Heat-bath dynamics of sequences of 5 letters with forbidden neighbours

Each site of an infinite chain holds one of a, b, c, d, e. There may be no string be, cc, dd, de, eb or ed. All allowed configurations have equal weight. At rate 1 each site is redrawn given all the others. Bound the generator's gap Δ in equilibrium.

All bounds are rounded outwards (lower ones down, upper ones up). The percentage width comes from the printed bounds, as does the percentage after “at least”, which is rounded down.

Minus the generator is H = Σhᵢ, with projectors hᵢ = 1 − (conditional average over site i). In each context, with a dot for that site, the odds of a:b:c:d:e are
1:1:1:1:1 in a·a
1:1:1:1:0 in a·b b·a b·b
1:1:0:1:1 in a·c c·a c·c
1:1:1:0:0 in a·d b·d d·a d·b d·d
1:0:1:0:1 in a·e e·a e·e
1:1:0:1:0 in b·c c·b
1:0:1:0:0 in b·e d·e e·b e·d
1:1:0:0:0 in c·d d·c
1:0:0:0:1 in c·e e·c
The moves connect all fillings of 2 or more sites, so only constants are invariant.

Path coupling gives Δ ≥ κ if a one-site difference between two copies always heals faster, by κ, than it spreads. The same update rule extends to forbidden configurations, so the copies may pass through those. The difference heals at rate 1, and spreads at the total variation by which it shifts a neighbour's law. When the site beyond is a, b, c, d, e, that is:
difference | either side | worst total
a/b | 1/5, 0, 1/4, 0, 1/3 | 2/3
a/c | 1/5, 1/4, 0, 1/3, 1/3 | 2/3
a/d | 2/5, 1/4, 1/2, 0, 1/3 | 1
a/e | 2/5, 1/2, 1/2, 1/3, 0 | 1
b/c | 1/4, 1/4, 1/4, 1/3, 1/2 | 1
b/d | 1/4, 1/4, 1/3, 0, 0 | 2/3
b/e | 1/2, 1/2, 2/3, 1/3, 1/3 | 4/3
c/d | 1/2, 1/3, 1/2, 1/3, 1/2 | 1
c/e | 1/2, 2/3, 1/2, 1/2, 1/3 | 4/3
d/e | 1/3, 1/3, 1/2, 1/3, 1/3 | 1
So κ = 1 − 4/3 = −1/3, which fails.

On 2 free sites (in parentheses) between fixed ones, the slowest blocks of H are
b(aa,ac,ae,ba,bc,ca,ce,da,dc)e (and 1 more with this spectrum): [[17,−4,−4,−3,0,−3,0,−3,0], [−4,16,−4,0,−4,0,0,0,−4], [−4,−4,14,0,0,0,−6,0,0], [−3,0,0,15,−6,−3,0,−3,0], [0,−4,0,−6,14,0,0,0,−4], [−3,0,0,−3,0,15,−6,−3,0], [0,0,−6,0,0,−6,12,0,0], [−3,0,0,−3,0,−3,0,15,−6], [0,−4,0,0,−4,0,0,−6,14]]/12, characteristic polynomial x(x − 1)(x − 2)³(144x⁴ − 576x³ + 818x² − 484x + 99), eigenvalues 0, 0.456, 0.847, 1, 1.15, …
c(11 fillings, from aa)c: characteristic polynomial x(x − 2)⁴(48x³ − 140x² + 126x − 33)(48x³ − 148x² + 142x − 43), eigenvalues 0, 0.460, 0.655, 0.888, 1.11, …
d(aa,ac,ae,ba,bc,ca,ce)e (and 1 more with this spectrum): [[8,−2,−2,−2,0,−2,0], [−2,7,−2,0,−3,0,0], [−2,−2,7,0,0,0,−3], [−2,0,0,7,−3,−2,0], [0,−3,0,−3,6,0,0], [−2,0,0,−2,0,7,−3], [0,0,−3,0,0,−3,6]]/6, eigenvalues 0, 1/2, 5/6, 7/6, 3/2, …

The transfer matrix on a, b, c, d, e is [[1,1,1,1,1], [1,1,1,1,0], [1,1,0,1,1], [1,1,1,0,0], [1,0,1,0,1]]. From x⁵ − 3x⁴ − 5x³ + 4x² + 5x + 1 = 0 its top eigenvalue is 3.927, with eigenvector (1, 0.8437, 0.7970, 0.6724, 0.6139). Unrounded, these give P(a) = 0.315, P(b) = 0.224, P(c) = 0.200, P(d) = 0.142, P(e) = 0.119.

Upper bounds. A test function Σₓe^(ikx)uₓ gives Δ ≤ f/S, its Dirichlet form over its variance, per site. Below, [w] is 1 where the string w occurs and 0 elsewhere. For u = [ee] at k = 0, f sums probability × rate × |change|² over one direction of each move that contributes: a(e→a)e 0.0125 × 1/3 × 1; a(e→c)e 0.0125 × 1/3 × 1; c(e→a)e 0.00999 × 1/2 × 1; e(e→a)a 0.0125 × 1/3 × 1; e(e→a)c 0.00999 × 1/2 × 1; e(e→a)e 0.00770 × 1/3 × 4; e(e→c)a 0.0125 × 1/3 × 1; e(e→c)e 0.00770 × 1/3 × 4. S is the Fourier sum of the covariances at all distances, and both come from unrounded values. The best few distinct bounds from each length of string, with k the best multiple of π/2 or π/3 for each u:
u | mean | covariance at distance 0, 1, … | k | S | f | Δ ≤
[c] | 0.200 | 0.160, −0.0400, 0.0119 | π | 0.275 | 0.134 | 0.488
[b] − [e] | 0.105 | 0.332, 0.0762, 0.0278 | 0 | 0.5629 | 0.2696 | 0.479
[c] − [d] | 0.0576 | 0.339, −0.0893, 0.0325 | π | 0.612 | 0.272 | 0.445
[c] − [e] | 0.0813 | 0.312, −0.0549, 0.0284 | π | 0.497 | 0.246 | 0.495
[ce] | 0.0392 | 0.0377, −0.00154, 0.00100 | π | 0.0436 | 0.0499 | 1.15
[ee] | 0.0302 | 0.0293, 0.00678, 0.00105 | 0 | 0.0465 | 0.0472 | 1.02
Optimizing u on 2, 3, 4 sites (14, 56, 219 parameters, 0.2 s) gives Δ ≤ 0.388, 0.378, 0.378 at k = π.

Lower bounds. Let εₘ be the least nonzero level of m consecutive terms with the worst fixed boundary. Terms more than 1 apart commute, so their products are ≥ 0, and ‖h‖ ≤ 1. Squaring the block and adding its translates, as Knabe did, then gives Δ ≥ (mεₘ − 1)/(m − 1). Gosset and Mozgunov's weights j(m + 1 − j) on the terms give (25/21)(ε₄ − 1/5) at m = 4. More flexibly, a semidefinite program makes Σᵢⱼhᵢhⱼ/(m − |i − j|) − γΣhᵢ/m + Y⊗1 − 1⊗Y ≥ 0 on the block, where Y acts on the excited states of m − 1 terms, within each class of strings that they connect. Over all translates Y cancels and only distant products are missing, so H² ≥ γH and Δ ≥ γ.
m | largest matrix | εₘ ≥ | that boundary | Knabe | Gosset–Mozgunov | unknowns in Y | γ | seconds
2 | 19 | 0.4559 | b…e | none | none | 84 | 0.131 | 0.2
3 | 75 | 0.4386 | c…e | 0.1579 | 0.1925 | 1691 | 0.363 | 3
4 | 294 | 0.4227 | b…e | 0.230 | 0.265 | – | not run | 0.3

What mattered at m = 3. Each version of that inequality is limited by a worst block state (uncertified), whose products at distance 0, 1, … add up to about the best γ, in units of its energy. With Y = 0 it has 24, 52, 24% of its energy on successive terms (averaged over degenerate states), whereas Y forces equal shares.
version | % of its energy in the leading contexts | products by distance | γ
Y = 0 | a·a: 13, a·c: 11, c·a: 11, a·e: 8, the rest: 57 | 1.000, −0.848, 0.029 | 0.181
no products beyond distance 1 | a·a: 22, a·c: 13, c·a: 13, a·e: 8, the rest: 44 | 1.000, −0.803 | 0.196
full | a·a: 18, a·b: 9, b·a: 9, b·b: 7, the rest: 57 | 1.000, −0.663, 0.026 | 0.363

So 0.363 ≤ Δ ≤ 0.378, a width of 4.0% of the upper bound. The level ε₄ exceeds Δ by at least 11%.